Building the Kantorovich potential of seven electrons on 8 sites of a honeycomb lattice

A finite lattice model has seven electrons, at most two per site. Along two unit vectors at 60°, the sites are A (2,0), B (0,1), C (2,1), D (3,1), E (0,2), F (1,3), G (2,3), H (0,4):

     A
  B   C D
   E
      F G
     H

The Coulomb pair energy 60/r is rounded to w = 60, 35, 30, 23, 20, 17 at squared distances r² = 1, 3, 4, 7, 9, 12. A pair on one site has w = 90. The mean occupations are ρ = A 1.9, B 0.8, C 1.3, D 0.8, E 0.7, F 0.6, G 0.5, H 0.4. A plan is a mixture of configurations (lists of occupied sites) with these means, and V is the least mean repulsion of any plan. No quantum state with these occupations has less.

The pair energies are
   A  B  C  D  E  F  G  H
A 90 35 60 35 30 23 20 17
B    90 30 20 60 23 17 20
C       90 60 35 35 30 23
D          90 23 30 35 20
E             90 35 23 30
F                90 60 60
G                   90 35
H                      90

Given any potential u on the sites, call a configuration's repulsion minus its sum of u its net energy. If c is the lowest of the 1016 net energies, averaging gives V ≥ c + Σ u_i ρ_i. Start from the Hartree potential Σ_j w_ij ρ_j, rounded: u = A 357, B 266, C 373, D 292, E 276, F 264, G 230, H 205. The lowest is AABCDEF, with c = 807 − 357 − 357 − 266 − 373 − 292 − 276 − 264 = −1378, so V ≥ −1378 + 2158.2 = 780.2.

If every lowest configuration has at most k electrons in a set S, but ρ(S) > k, raising u on S by δ gains δ(ρ(S) − k), until a fuller configuration ties. Each step scans many sets for an S with a large gain. It lists the configurations that are lowest, then one that ties with them soonest and its present net energy. A site written twice counts double, and is raised by 2δ.
1. S = CGH has ρ = 2.2 but gets 1 from AABCDEF. AABCDGH has 3 there, at 714 − 357 − 357 − 266 − 373 − 292 − 230 − 205 = −1366, so δ = 12/2 = 6. Now u = (357, 266, 379, 292, 276, 264, 236, 211), c = −1384, V ≥ 787.4.
2. S = CDFG has ρ = 3.2 but gets 3 from AABCDEF, AABCDGH. AABCDFG has 4 there, at 776 − 357 − 357 − 266 − 379 − 292 − 264 − 236 = −1375, so δ = 9. Now u = (357, 266, 388, 301, 276, 273, 245, 211), c = −1411, V ≥ 789.2.
3. S = CDEG has ρ = 3.3 but gets 3 from AABCDEF, AABCDFG, AABCDGH. AABCDEG has 4 there, at 783 − 357 − 357 − 266 − 388 − 301 − 276 − 245 = −1407, so δ = 4. Now u = (357, 266, 392, 305, 280, 273, 249, 211), c = −1423, V ≥ 790.4.
4. S = CFH has ρ = 2.3 but gets at most 2 from AABCDEF, AABCDEG, AABCDFG, AABCDGH, AACDEGH, ABCCDEG. AABCCGH has 3 there, at 802 − 357 − 357 − 266 − 392 − 392 − 249 − 211 = −1422, so δ = 1. Now u = (357, 266, 393, 305, 280, 274, 249, 212), c = −1425, V ≥ 790.7.
5. S = CEFFGH has ρ = 4.1 but gets at most 4 from AABCCGH, AABCDEF, AABCDFG, AABCDGH, AACDEGH, ABCCDEG, ABCCDGH. ABCCDEF has 5 there, at 844 − 357 − 266 − 393 − 393 − 305 − 280 − 274 = −1424, so δ = 1. Now u = (357, 266, 394, 305, 281, 276, 250, 213), c = −1429, V ≥ 790.8.

The lowest configurations can now be mixed into ρ, and such a plan attains the bound:
probability | configuration | repulsion | sum of u
0.4 | AABCDEF | 807 | 2236
0.2 | AABCCGH | 802 | 2231
0.2 | AACDEGH | 728 | 2157
0.1 | AABCDFG | 776 | 2205
0.1 | ABCCDEF | 844 | 2273
Hence V = 0.4·807 + 0.2·802 + 0.2·728 + 0.1·776 + 0.1·844 = 790.8, which is 287.72 below the mean field, ½Σ_ij w_ij ρ_i ρ_j = 1078.52. Relative to that 287.72, the gap was 3.7% initially, 1.2% after step 1, 0.14% after step 3 and 0.035% after step 4.

An error in the potential leaves the bound valid, at this price:
change | a lowest configuration | change in c | change in Σ u_i ρ_i | loss
u_A + 5 | AABCCGH | −10 | 9.5 | 0.5
u_A − 5 | ABCCDEF | 5 | −9.5 | 4.5
u_B + 5 | AABCCGH | −5 | 4 | 1
u_B − 5 | AACDEGH | 0 | −4 | 4
u_E + 5 | AABCDEF | −5 | 3.5 | 1.5
u_E − 5 | AABCCGH | 0 | −3.5 | 3.5
u_G + 5 | AABCCGH | −5 | 2.5 | 2.5
u_G − 5 | AABCDEF | 0 | −2.5 | 2.5